The magnetization curve of the spin-½ Heisenberg ladder with unequal legs

Each cell n ∈ ℤ has spins aₙ and bₙ of length ½ (ħ = 1), and

H = H₀ − h Sᶻ_total, with H₀ = Σₙ [aₙ·aₙ₊₁ + 0.5 bₙ·bₙ₊₁ + 0.75 aₙ·bₙ].

Bound M, the ground state's Sᶻ per cell, for h ≥ 0.

Bounds on energies, M and h are rounded outwards (lower ones down, upper ones up). Widths come from the printed bounds.

Let e(h) be the ground-state energy per cell. At h = 0.6, the translates of

K = 0.5 a₁·a₂ + 0.5 a₂·a₃ + 0.25 b₁·b₂ + 0.25 b₂·b₃ + 0.08 a₁·b₁ + 0.59 a₂·b₂ + 0.08 a₃·b₃ − 0.11 aᶻ₁ − 0.38 aᶻ₂ − 0.11 aᶻ₃ − 0.12 bᶻ₁ − 0.36 bᶻ₂ − 0.12 bᶻ₃

add up to H. The lowest sectors of K begin at −0.777 for total Sᶻ = −1 (15 states), −0.9663 for 0 (20), −0.965 for 1 (15) and −0.822 for 2 (6). So e(0.6) ≥ −0.967.

Below, L ≤ e comes in the same way from clusters of up to eleven spins, with optimized weights. These are separate certificates, which are not printed, and L(0.6) = −0.915 improves on the bound from K. A matrix-product state with ⟨H₀⟩ ≤ ε and magnetization m (both rounded safely) gives e ≤ U = ε − hm, rounded up. Reversing all spins shows that M ≥ 0 for h > 0. A ground state at h is a trial state at h′, so (h′ − h)M ≤ U(h) − L(h′), and the best h′ on each side gives the last column. A cluster certificate proves M = 1 for h > 2.501.

h | ε | m | U | L | proved M
0 | −0.8671 | 0 | −0.8671 | −0.88 | within ±0.070
0.2 | −0.8671 | 0 | −0.8671 | −0.883 | 0 to 0.12
0.4 | −0.8453 | 0.0595 | −0.8691 | −0.895 | 0 to 0.22
0.6 | −0.7947 | 0.1618 | −0.8917 | −0.915 | 0.02 to 0.31
0.8 | −0.7323 | 0.2511 | −0.9331 | −0.955 | 0.09 to 0.39
1 | −0.651 | 0.3413 | −0.9923 | −1.012 | 0.19 to 0.48
1.2 | −0.5497 | 0.4334 | −1.0697 | −1.089 | 0.28 to 0.56
1.4 | −0.4378 | 0.5197 | −1.1653 | −1.183 | 0.38 to 0.64
1.6 | −0.3313 | 0.5908 | −1.2765 | −1.292 | 0.46 to 0.69
1.8 | −0.2309 | 0.65 | −1.4009 | −1.418 | 0.54 to 0.73
2 | −0.1229 | 0.7067 | −1.5363 | −1.55 | 0.61 to 0.78
2.2 | 0.0123 | 0.771 | −1.6839 | −1.6922 | 0.66 to 0.86
2.4 | 0.2254 | 0.8633 | −1.8465 | −1.8545 | 0.77 to 0.96
2.6 | 0.5625 | 1 | −2.0375 | −2.0375 | 1

The trial states stay at m ≈ 0 from h = 0 to 0.2, but with U − L up to 0.0159 there, M is held only loosely. The trial state at h = 0 has, averaged over n, ⟨aₙ·aₙ₊₁⟩ = −0.351, ⟨bₙ·bₙ₊₁⟩ = −0.350 and ⟨aₙ·bₙ⟩ = −0.455.

At h = 0.2, the rows 0 and 0.6 give (−0.88 + 0.8671)/0.2 ≤ M ≤ (−0.8671 + 0.915)/0.4. That interval depends on the cluster (a run of sites in the order a₁, b₁, a₂, …) as follows.

best of up to three clusters of each length, by the sum of both L | L(0) | L(0.6) | M(0.2) | width, as a part of saturation | time
a₁…b₂ | −1.213 | −1.213 | 0 to 0.87 | 87% | 0.03 s
a₁…a₃ | −0.993 | −1.027 | 0 to 0.40 | 40% | 0.06 s
b₁…a₄ | −0.92 | −0.975 | 0 to 0.27 | 27% | 0.1 s
a₁…a₄ | −0.91 | −0.959 | 0 to 0.23 | 23% | 0.1 s
a₁…b₄ | −0.906 | −0.935 | 0 to 0.17 | 17% | 0.7 s
a₁…a₅ | −0.888 | −0.928 | 0 to 0.16 | 16% | 2 s
a₁…b₅ | −0.886 | −0.92 | 0 to 0.14 | 14% | 3 s
first table (up to 11 spins) | −0.88 | −0.915 | 0 to 0.12 | 12% | 5 s

The rounded table can't prove an exactly flat plateau, but it limits how wide one can be. A state of magnetization M has ⟨H₀⟩ ≥ L + hM for every row of the first table. To be a ground state it must lie at or below every trial energy, which is possible only between the fields listed here for chosen values of M.

M | ⟨H₀⟩ ≥ | lowest h | highest h
0 | −0.88 | 0 | (−0.7947 + 0.88)/0.1618 ≤ 0.53
1/2 | −0.483 | (−0.483 + 0.651)/(0.5 − 0.3413) ≥ 1.05 | (−0.3313 + 0.483)/(0.5908 − 0.5) ≤ 1.68